Which solvable potential comes closest to a sum of inverse powers?

In the continuum in three dimensions, H = −∇² + V(r) (ħ = 1, mass ½), with V(r) = −1/√r − 6/r. With n radial nodes, bound the levels (n = 0, ℓ = 0), (n = 0, ℓ = 1), (n = 1, ℓ = 0) and (n = 2, ℓ = 0) by pointwise comparison with solvable potentials. Errors, in brackets, are relative to the binding energy.

Bounds are rounded outwards (lower ones down, upper ones up); bounds on U − W may have an extra margin. Errors and the gap come from the printed numbers.

Let U be V plus the centrifugal term. If U − W ≥ c everywhere, min–max puts each level above c plus W's level, and U − W ≤ c puts it below. Each c is proved in interval arithmetic, for rounded parameters. Only some of the forms tried are listed. On each side the last is the best, leaving aside any that barely improves on a simpler one. Errors are measured from the middle of the node count's interval.

For n = 0, ℓ = 0, U = −1/√r − 6/r, and a validated node count gives −10.6466 < E < −10.6465.
- The Coulomb form, W = s(s − 1)/r² − b/r, has the level −b²/(2n + 2s)². With s = 1 and b = 6.28: W = −6.28/r and U − W ≥ −0.893, tightest at r ≈ 0.31. Adding −(6.28/2)² ≈ −9.860 gives E ≥ −10.76 (1.1%).
- From below, the search found no gain from moving s away from 1 in the Coulomb form.
- Coulomb, with s = 1 and b = 6: W = −6/r and U − W ≤ 0, tightest at r = ∞. Adding −(6/2)² ≈ −9.00 gives E ≤ −9.0 (15%).
- Kratzer, with s = 1.03 and b = 6.59: W = 0.0309/r² − 6.59/r and U − W ≤ 0, tightest at r ≈ 0.16 and ∞. Adding −(6.59/2.06)² ≈ −10.234 gives E ≤ −10.23 (3.9%).
- The trigonometric Rosen–Morse form, W = s(s − 1)α²/sin²(αr) − bα cot(αr), has the level −b²/(2n + 2s)² + α²(n + s)² inside a wall at π/α. With α = 0.45, s = 1.01 and b = 6.3: W = 0.00204525/sin²(0.45r) − 2.835 cot(0.45r) and U − W ≤ −1.0652, tightest at r ≈ 0.37. Adding 0.4545² − (6.3/2.02)² ≈ −9.5204 gives E ≤ −10.585 (0.58%).
The gap is 1.6%. This is how far the two best curves lie from U:
r | 0.091 | 0.21 | 0.43 | 0.75 | 1.2
probability inside r | 2% | 15% | 51% | 85% | 98%
Coulomb, below | 0.655 | 0.044 | 0.019 | 0.112 | 0.213
trigonometric Rosen–Morse, above | 0.212 | 0.007 | 0.001 | 0.030 | 0.126

For n = 0, ℓ = 1, U = −1/√r − 6/r + 2/r², and a validated node count gives −3.10843 < E < −3.10842.
- Coulomb, with s = 2 and b = 6.55: W = 2/r² − 6.55/r and U − W ≥ −0.4546, tightest at r ≈ 1.2. Adding −(6.55/4)² ≈ −2.68141 gives E ≥ −3.137 (0.92%).
- Kratzer, with s = 2.15 and b = 7.47: W = 2.4725/r² − 7.47/r and U − W ≤ 0.0001, tightest at r ≈ 0.97 and ∞. Adding −(7.47/4.3)² ≈ −3.0179 gives E ≤ −3.017 (2.9%).
- Trigonometric Rosen–Morse, with α = 0.15, s = 2.02 and b = 6.57: W = 0.046359/sin²(0.15r) − 0.9855 cot(0.15r) and U − W ≤ −0.55204, tightest at r ≈ 1.9. Adding 0.303² − (6.57/4.04)² ≈ −2.55284 gives E ≤ −3.1048 (0.12%).

For n = 1, ℓ = 0, U = −1/√r − 6/r, and a validated node count gives −3.0579 < E < −3.0578.
- Coulomb, with s = 1 and b = 6.55: W = −6.55/r and U − W ≥ −0.4546, tightest at r ≈ 1.2. Adding −(6.55/4)² ≈ −2.68141 gives E ≥ −3.137 (2.6%).
- Coulomb, with s = 1 and b = 6: W = −6/r and U − W ≤ 0, tightest at r = ∞. Adding −(6/4)² ≈ −2.250 gives E ≤ −2.25 (26%).
- Kratzer, with s = 1.1 and b = 6.9: W = 0.11/r² − 6.9/r and U − W ≤ 0, tightest at r ≈ 0.37 and ∞. Adding −(6.9/4.2)² ≈ −2.699 gives E ≤ −2.69 (12%).
- Trigonometric Rosen–Morse, with α = 0.21, s = 1.01 and b = 6.34: W = 0.00044541/sin²(0.21r) − 1.3314 cot(0.21r) and U − W ≤ −0.7283, tightest at r ≈ 2.0. Adding 0.4221² − (6.34/4.02)² ≈ −2.3091 gives E ≤ −3.037 (0.68%).

For n = 2, ℓ = 0, U = −1/√r − 6/r, and a validated node count gives −1.5395 < E < −1.5394.
- Coulomb, with s = 1 and b = 6.81: W = −6.81/r and U − W ≥ −0.3087, tightest at r ≈ 2.6. Adding −(6.81/6)² ≈ −1.2882 gives E ≥ −1.597 (3.7%).
- Coulomb, with s = 1 and b = 6: W = −6/r and U − W ≤ 0, tightest at r = ∞. Adding −(6/6)² ≈ −1.000 gives E ≤ −1.00 (35%).
- Kratzer, with s = 1.2 and b = 7.17: W = 0.24/r² − 7.17/r and U − W ≤ 0, tightest at r ≈ 0.62 and ∞. Adding −(7.17/6.4)² ≈ −1.255 gives E ≤ −1.25 (19%).
- Trigonometric Rosen–Morse, with α = 0.12, s = 1.02 and b = 6.44: W = 0.00029376/sin²(0.12r) − 0.7728 cot(0.12r) and U − W ≤ −0.5164, tightest at r ≈ 4.3. Adding 0.3624² − (6.44/6.04)² ≈ −1.0055 gives E ≤ −1.521 (1.2%).

By these comparisons, the step from (n = 0, ℓ = 1) up to (n = 1, ℓ = 0) is between −0.04 and 0.10, which leaves their order open.